The best order of 6 unequal screened charges in a linear harmonic trap

6 classical particles move on the x axis: 2 of kind A (charge q = 1, trap energy 0.5x²), 3 of kind B (charge q = 6, trap energy 3x²) and 1 of kind C (charge q = 9, trap energy 4.5x²). A pair at distance r adds qq′ exp(−r)/r. Find the order in the ground state, and enclose its energy E₀.

Bounds, including the cost of other orders, are rounded outwards (lower ones down, upper ones up), and the closest rival's energy down and its slack up. Percentages come from the printed bounds.

Clusters first. Write each trap energy as kx²/2. The k total 29, so Lagrange's identity bounds the trap energy below by Σ_pairs kk′r²/58, and each pair can be minimized alone.
pair | number | energy | best r | minimum
AA | 1 | (1/58)r² + exp(−r)/r | 2.183 | 0.1338
AB | 6 | (3/29)r² + 6 exp(−r)/r | 2.183 | 0.8027
AC | 2 | (9/58)r² + 9 exp(−r)/r | 2.183 | 1.2041
BB | 3 | (18/29)r² + 36 exp(−r)/r | 2.183 | 4.8165
BC | 3 | (27/29)r² + 54 exp(−r)/r | 2.183 | 7.2247
So E₀ ≥ 43.48. The sum of a triple's three such pair energies has the minimum (certified as below) ABA 1.917 (×3), ACA 2.726 (×1), ABB 7.304 (×6), ACB 10.188 (×6), BBB 18.849 (×1), BCB 24.265 (×3). Each pair lies in 4 triples, and dividing the total by 4 gives E₀ ≥ 51.26. The 15 clusters of 4, divided by 6, give 58.72. The 6 clusters of 5, divided by 4, give 65.36.

In a fixed order each pair energy is convex in x′ − x, so it lies above its tangent at trial positions, a constant force qq′ e⁻ʳ(1 + r)/r². The particles then decouple. With G the net force on one from the others, minimizing kx²/2 − Gx gives E ≥ E_trial − Σ (kx − G)²/(2k) for that whole order. Take ABBCBA at −3.27, −2.1, −0.8, 0.57, 2.05, 3.23. For each later particle, a row gives the distance, the pair energy and the force on that particle.
A₁ | 1.17, 1.59163, 2.952 | 2.47, 0.20547, 0.2887 | 3.84, 0.05038, 0.0635 | 5.32, 0.00552, 0.0066 | 6.5, 0.00023, 0.0003
B₂ | 1.3, 7.54703, 13.3524 | 2.67, 1.40061, 1.9252 | 4.15, 0.13675, 0.1697 | 5.33, 0.00545, 0.0065
B₃ | 1.37, 10.01589, 17.3268 | 2.85, 0.73067, 0.987 | 4.03, 0.02646, 0.033
C₄ | 1.48, 8.3057, 13.9177 | 2.66, 0.23667, 0.3256
B₅ | 1.18, 1.56243, 2.8865
particle | G | kx | slack
A₁ | −3.3111 | −3.27 | 0.00084
B₂ | −12.5018 | −12.6 | 0.00080
B₃ | −4.7057 | −4.8 | 0.00074
C₄ | 5.0722 | 5.13 | 0.00019
B₅ | 12.1945 | 12.3 | 0.00093
A₆ | 3.2519 | 3.23 | 0.00024
The rows' pair energies sum to 1.85323 + 9.08984 + 10.77302 + 8.54237 + 1.56243, and the trap adds 39.78245. The minimum for ABBCBA is therefore in [71.5996, 71.6034].

trial for ABBCBA | lower | upper | gap/E₀
equal spacing 1.3 from −3.35, matched to the equilibrium | 64.5 | 72.5 | 11%
equilibrium rounded to 0.1 | 70.1 | 71.8 | 2.4%
equilibrium rounded to 0.01 | 71.5996 | 71.6034 | 0.0053%
equilibrium rounded to 0.001 | 71.602817 | 71.602862 | 6.3×10⁻⁵%
Measured from the final upper bound, the cluster bounds leave 39%, 28%, 18% and 8.7%.

The closest rival, AABCBB, taken at −3.44, −2.8, −1.8, −0.36, 1.02, 2.36, has the unbalanced forces −0.014, −0.008, 0.104, 0.159, −0.333, 0.092, so it can't go below its energy less its slack, 72.194 − 0.013 = 72.181. Certifying all 30 orders (up to reflection) at their equilibria, in interval arithmetic, took 0.04 s. The table has the lowest 14 and the highest two.
rank | order | spacings | E, at least
1 | ABBCBA | 1.18, 1.30, 1.37, 1.48, 1.18 | 71.602855
2 | AABCBB | 0.64, 1.00, 1.44, 1.37, 1.34 | 72.193
3 | AABBCB | 0.64, 0.99, 1.26, 1.36, 1.53 | 72.504
4 | ABBCAB | 1.17, 1.30, 1.36, 0.96, 0.87 | 73.27
5 | ABACBB | 1.17, 0.84, 0.94, 1.37, 1.34 | 73.30
6 | ABBBCA | 1.17, 1.29, 1.19, 1.40, 1.37 | 73.34
7 | ABCBAB | 1.18, 1.48, 1.36, 0.81, 0.85 | 73.42
8 | AACBBB | 0.65, 1.17, 1.38, 1.20, 1.33 | 73.50
9 | ABABCB | 1.16, 0.82, 0.79, 1.35, 1.52 | 73.76
10 | ABCABB | 1.18, 1.47, 0.89, 0.77, 1.33 | 73.78
11 | ABBACB | 1.17, 1.29, 0.76, 0.89, 1.52 | 73.99
12 | AABBBC | 0.64, 0.99, 1.25, 1.19, 1.43 | 74.70
13 | BABCAB | 0.85, 0.81, 1.35, 0.96, 0.87 | 75.10
14 | ACBBAB | 1.37, 1.40, 1.19, 0.80, 0.84 | 75.19
29 | BBBAAC | 1.33, 1.18, 0.72, 0.39, 0.89 | 78.58
30 | BBAABC | 1.31, 0.71, 0.37, 0.70, 1.41 | 79.20
The first equilibrium's energy is at most 71.602856. So 71.602855 ≤ E₀ ≤ 71.602856, and the ground state is ABBCBA. Any inequivalent order costs at least 0.59 more, about 0.82% of E₀.